Bounding H² instead of H: the Ising model in a tilted field on a single bond

Each site has a spin ½ with Pauli matrices X, Y, Z, and a string is a product of these. Enclose the lowest eigenvalue E₀ of
  (a) H = Z₁Z₂ − 2X₁ − X₂ − 2Z₁ − Z₂
  (b) H = 2Z₁Z₂ − 3X₁ − 3X₂ − Z₁ − Z₂
  (c) H = Z₁Z₂ − 2X₁ − 2X₂ − Z₁ − Z₂
  (d) H = −2Z₁Z₂ − X₁ − X₂ − 2Z₁ − 2Z₂

Bounds, including intermediate ones, are rounded outwards (lower ones down, upper ones up). Percentages come from the rounded numbers as printed.

(a) A sum Σ aP of mutually anticommuting strings squares to Σ a², so it is at least −√(Σ a²). Splitting the terms into such groups,
  −2X₁ − 2Z₁ ≥ −√(4 + 4) = −2√2
  −X₂ − Z₂ ≥ −√(1 + 1) = −√2
  Z₁Z₂ ≥ −1
and E₀ ≥ −1 − 3√2 ≥ −5.2427.

In H², only commuting pairs leave cross terms:
  2(Z₁Z₂)(−2Z₁) = −4Z₂
  2(Z₁Z₂)(−Z₂) = −2Z₁
  2(−2X₁)(−X₂) = 4X₁X₂
  2(−2X₁)(−Z₂) = 4X₁Z₂
  2(−X₂)(−2Z₁) = 4Z₁X₂
  2(−2Z₁)(−Z₂) = 4Z₁Z₂
So H² = 11 − 4Z₂ − 2Z₁ + 4X₁X₂ + 4X₁Z₂ + 4Z₁X₂ + 4Z₁Z₂. Shifting H cancels Z₂ and Z₁Z₂: (H − 2)² = 15 + 6Z₁ + 4X₁X₂ + 4X₁Z₂ + 8X₁ + 4Z₁X₂ + 4X₂.

Grouping again,
  8X₁ + 4Z₁X₂ ≤ √(64 + 16) = 4√5
  6Z₁ + 4X₁X₂ + 4X₁Z₂ ≤ √(36 + 16 + 16) = 2√17
  4X₂ ≤ 4
Thus (H − 2)² ≤ 19 + 4√5 + 2√17 and E₀ ≥ −4.0159.

For an upper bound, take the state (unnormalized, with Z = 1 on ↑):
  7|↑↑⟩ + 6|↑↓⟩ + 4|↓↑⟩ + 2|↓↓⟩ on sites 1 and 2, with ⟨X₁⟩ = 16/21, ⟨Z₁⟩ = 13/21, ⟨X₂⟩ = 20/21, ⟨Z₂⟩ = 5/21, ⟨Z₁Z₂⟩ = 1/105
This gives ⟨H⟩ = 1/105 − 2·(16/21) − 20/21 − 2·(13/21) − 5/21 = −138/35 ≤ −3.9428.

Hence −4.0159 ≤ E₀ ≤ −3.9428, a gap of 1.9% of the trial energy's depth below the spectrum's mean (at 0). Numerically (uncertified) E₀ ≈ −3.9457, so the lower bound has 96% of the slack.

(b) Grouping the terms,
  −3X₁ − Z₁ ≥ −√(9 + 1) = −√10
  −3X₂ + 2Z₁Z₂ ≥ −√(9 + 4) = −√13
  −Z₂ ≥ −1
and E₀ ≥ −1 − √10 − √13 ≥ −7.7679.

The cross terms are
  2(2Z₁Z₂)(−Z₁) = −4Z₂
  2(2Z₁Z₂)(−Z₂) = −4Z₁
  2(−3X₁)(−3X₂) = 18X₁X₂
  2(−3X₁)(−Z₂) = 6X₁Z₂
  2(−3X₂)(−Z₁) = 6Z₁X₂
  2(−Z₁)(−Z₂) = 2Z₁Z₂
So H² = 24 − 4Z₂ − 4Z₁ + 18X₁X₂ + 6X₁Z₂ + 6Z₁X₂ + 2Z₁Z₂. Shifting H cancels Z₂ and Z₁: (H − 2)² = 28 − 6Z₁Z₂ + 18X₁X₂ + 6X₁Z₂ + 12X₁ + 6Z₁X₂ + 12X₂.

Grouping again,
  12X₂ + 6X₁Z₂ − 6Z₁Z₂ ≤ √(144 + 36 + 36) = 6√6
  18X₁X₂ + 6Z₁X₂ ≤ √(324 + 36) = 6√10
  12X₁ ≤ 12
Thus (H − 2)² ≤ 40 + 6√6 + 6√10 and E₀ ≥ −6.5832.

For an upper bound, take the state:
  5|↑↑⟩ + 5|↑↓⟩ + 5|↓↑⟩ + 3|↓↓⟩ on sites 1 and 2, with ⟨X₁⟩ = ⟨X₂⟩ = 20/21, ⟨Z₁⟩ = ⟨Z₂⟩ = 4/21, ⟨Z₁Z₂⟩ = −4/21
This gives ⟨H⟩ = 2·(−4/21) − 3·(20/21) − 3·(20/21) − 4/21 − 4/21 = −136/21 ≤ −6.4761.

Hence −6.5832 ≤ E₀ ≤ −6.4761, a gap of 1.7% of the trial energy's depth below the spectrum's mean (at 0). Numerically E₀ ≈ −6.4896, so the lower bound has 87% of the slack.

(c) Grouping the terms,
  −2X₁ − Z₁ ≥ −√(4 + 1) = −√5
  −2X₂ − Z₂ ≥ −√(4 + 1) = −√5
  Z₁Z₂ ≥ −1
and E₀ ≥ −1 − 2√5 ≥ −5.4722.

The cross terms are
  2(Z₁Z₂)(−Z₁) = −2Z₂
  2(Z₁Z₂)(−Z₂) = −2Z₁
  2(−2X₁)(−2X₂) = 8X₁X₂
  2(−2X₁)(−Z₂) = 4X₁Z₂
  2(−2X₂)(−Z₁) = 4Z₁X₂
  2(−Z₁)(−Z₂) = 2Z₁Z₂
So H² = 11 − 2Z₂ − 2Z₁ + 8X₁X₂ + 4X₁Z₂ + 4Z₁X₂ + 2Z₁Z₂. Shifting H cancels Z₂, Z₁ and Z₁Z₂: (H − 1)² = 12 + 8X₁X₂ + 4X₁Z₂ + 4X₁ + 4Z₁X₂ + 4X₂.

Grouping again,
  4X₂ + 4X₁Z₂ ≤ √(16 + 16) = 4√2
  8X₁X₂ + 4Z₁X₂ ≤ √(64 + 16) = 4√5
  4X₁ ≤ 4
Thus (H − 1)² ≤ 16 + 4√2 + 4√5 and E₀ ≥ −4.5319.

For an upper bound, take the state:
  5|↑↑⟩ + 4|↑↓⟩ + 4|↓↑⟩ + 2|↓↓⟩ on sites 1 and 2, with ⟨X₁⟩ = ⟨X₂⟩ = 56/61, ⟨Z₁⟩ = ⟨Z₂⟩ = 21/61, ⟨Z₁Z₂⟩ = −3/61
This gives ⟨H⟩ = −3/61 − 2·(56/61) − 2·(56/61) − 21/61 − 21/61 = −269/61 ≤ −4.4098.

Hence −4.5319 ≤ E₀ ≤ −4.4098, a gap of 2.8% of the trial energy's depth below the spectrum's mean (at 0). Numerically E₀ ≈ −4.4186, so the lower bound has 93% of the slack.

(d) Grouping the terms,
  −X₁ − 2Z₁ ≥ −√(1 + 4) = −√5
  −X₂ − 2Z₂ ≥ −√(1 + 4) = −√5
  −2Z₁Z₂ ≥ −2
and E₀ ≥ −2 − 2√5 ≥ −6.4722.

The cross terms are
  2(−2Z₁Z₂)(−2Z₁) = 8Z₂
  2(−2Z₁Z₂)(−2Z₂) = 8Z₁
  2(−X₁)(−X₂) = 2X₁X₂
  2(−X₁)(−2Z₂) = 4X₁Z₂
  2(−X₂)(−2Z₁) = 4Z₁X₂
  2(−2Z₁)(−2Z₂) = 8Z₁Z₂
So H² = 14 + 8Z₂ + 8Z₁ + 2X₁X₂ + 4X₁Z₂ + 4Z₁X₂ + 8Z₁Z₂.

Grouping again,
  2X₁X₂ + 4Z₁X₂ + 8Z₂ ≤ √(4 + 16 + 64) = 2√21
  4X₁Z₂ + 8Z₁Z₂ ≤ √(16 + 64) = 4√5
  8Z₁ ≤ 8
Thus H² ≤ 22 + 4√5 + 2√21 and E₀ ≥ −6.3333.

Squaring once more helps. B = H² − 14 has B² = 228 + 128Z₁Z₂ + 64X₁ + 128Z₁ + 64X₂ + 128Z₂, where
  64X₁ + 128Z₁ ≤ √(4096 + 16384) = 64√5
  64X₂ + 128Z₂ ≤ √(4096 + 16384) = 64√5
  128Z₁Z₂ ≤ 128
so B ≤ 25.342 and E₀ ≥ −6.2724.

For an upper bound, take these blocks side by side:
  7|↑⟩ + |↓⟩ on site 1, with ⟨X₁⟩ = 7/25, ⟨Z₁⟩ = 24/25
  7|↑⟩ + |↓⟩ on site 2, with ⟨X₂⟩ = 7/25, ⟨Z₂⟩ = 24/25
A term's mean is the product of its parts' means in the blocks. This gives ⟨H⟩ = −2·(24/25)·(24/25) − 7/25 − 7/25 − 2·(24/25) − 2·(24/25) = −6.2432.

Hence −6.2724 ≤ E₀ ≤ −6.2432, a gap of 0.47% of the trial energy's depth below the spectrum's mean (at 0). Numerically E₀ ≈ −6.2498, so the lower bound has 77% of the slack.